The mixture A₃B₂C in a one-dimensional trap, with contact forces

Three bosons A of mass 2, two bosons B of mass 3 and one particle C of mass 1 move in ℝ, each with p²/2m + ½mx² (ħ = ω = 1). A pair at distance r has V = 0 for AA, V = −2δ(r) for AB, V = −1.5δ(r) for AC, V = 0.5δ(r) for BB and V = −1.5δ(r) for BC. E is the ground-state energy.

Bounds, including those on the pairs' levels, are rounded outwards (lower ones down, upper ones up). The gap and percentages come from the printed numbers.

The total mass is 6 + 6 + 1 = 13. Post's identity makes H − 1/2 a sum of pair terms ½wp² + ½kr² + V, with k = mm′/13 and w = (m + m′)²/(13mm′). For gδ(r) the lowest level is η√(wk), where 2Γ(¾ − η/2)/Γ(¼ − η/2) = −γ and γ = g/(w³k)^¼.
pair | number | k | w | √(wk) | γ | η | level ≥
AA | 3 | 4/13 | 4/13 | 0.3077 | 0 | 0.5000 | 0.1538
AB | 6 | 6/13 | 25/78 | 0.384615 | −5.6963146 | −16.216308 | −6.2371
AC | 3 | 2/13 | 9/26 | 0.23077 | −5.307228 | −14.07448 | −3.2480
BB | 1 | 9/13 | 4/13 | 0.46154 | 1.3268 | 0.96961 | 0.4475
BC | 2 | 3/13 | 16/39 | 0.30769 | −4.221874 | −8.89816 | −2.7379
So E ≥ 0.5 + 3 × 0.1538 − 6 × 6.2371 − 3 × 3.2480 + 0.4475 − 2 × 2.7379 = −51.2335.

The internal kinetic energy of A₃ and B₂ can be reshared, since any normalized mix of pᵢ − P/N, pⱼ − P′/N′ and two species' relative momentum is conjugate to r, with P and P′ their total momenta. A share s from N bosons of total mass M gives like pairs w = 4s/M, and n unlike pairs √w = Σ√(s(N − 1)²/Mn) + √((M + M′)²/13MM′n). A gives 0.001 (was 6/13) to AA, 0.826 (was 6/13) to AB and 0.173 (was 1/13) to AC; B gives 0.878 (was 6/13) to AB, 0.005 (was 6/13) to BB and 0.117 (was 1/13) to BC (0.11 s to optimize).
pair | w, rounded down | √(wk) | γ | η | level ≥
AA | 0.001 × 2/3 ≥ 0.00066666 | 0.01432 | 0 | 0.5000 | 0.0071
AB | [√(0.826 × 1/9) + √(0.878 × 1/36) + √(2/39)]² ≥ 0.47001 | 0.46575 | −4.27462 | −9.12258 | −4.2489
AC | [√(0.173 × 2/9) + √(49/234)]² ≥ 0.42729 | 0.25639 | −4.53187 | −10.25680 | −2.6298
BB | 0.005 × 2/3 ≥ 0.0033333 | 0.048038 | 39.51 | 1.47171 | 0.0706
BC | [√(0.117 × 1/12) + √(49/156)]² ≥ 0.43453 | 0.31666 | −4.04373 | −8.16068 | −2.5842
Now E ≥ 0.5 + 3 × 0.0071 − 6 × 4.2489 − 3 × 2.6298 + 0.0706 − 2 × 2.5842 = −37.9593.

From above take exp(−½Σar²), with a = 2.9 for AA, 10 for AB, 3.7 for AC, 4.6 for BB and 5 for BC. A pair has ⟨r²⟩ = (1/2)R and ⟨δ⟩ = 1/√(πR), where R is its resistance in a network of conductances a. Modes within A have stiffness 3 × 2.9 + 2 × 10 + 1 × 3.7 = 32.4 and within B have stiffness 3 × 10 + 2 × 4.6 + 1 × 5 = 44.2. Energies are rounded up.
pair | R | (1/4)a(1/m + 1/m′) | (1/4)kR | ⟨V⟩ | all such pairs
AA | 2/32.4 ≈ 0.06173 | 0.7250 | 0.0048 | 0 | 2.1894
AB | (2/3)/32.4 + (1/2)/44.2 + 1/65.26 ≈ 0.047212 | 2.0834 | 0.0055 | −5.1931 | −18.6252
AC | (2/3)/32.4 + 1/19.6714 ≈ 0.071411 | 1.3875 | 0.0028 | −3.1668 | −5.3295
BB | 2/44.2 ≈ 0.04525 | 0.7667 | 0.0079 | 1.3262 | 2.1008
BC | (1/2)/44.2 + 1/19.367 ≈ 0.062946 | 1.6667 | 0.0037 | −3.3731 | −3.4054
With the centre of mass, E ≤ −22.5699.

So −37.9593 ≤ E ≤ −22.5699. The gap 15.3894 is 32% of the trial state's Σ|⟨V⟩| = 48.7, and resharing closed 46% of Post's. Gaussians of the unrounded widths overshoot the reshared levels by totals of 0.0012 for AA, 9.3009 for AB, 2.8850 for AC, 1.2819 for BB and 1.8812 for BC, leaving 0.0392 for the trial state's extra kinetic energy and rounding. Attraction wins, as E is below the free 3. Without the trap this state has internal energy −23.141 or less, so some of the atoms bind by themselves.

Changing only AB gives:
V for AB | A's share to AB | Post | reshared | upper
2δ(r) | 0.119 | −10.769 | −4.412 | 4.687
−δ(r) | 0.59 | −23.102 | −17.214 | −9.782
−4δ(r) | 0.955 | −163.567 | −109.889 | −66.676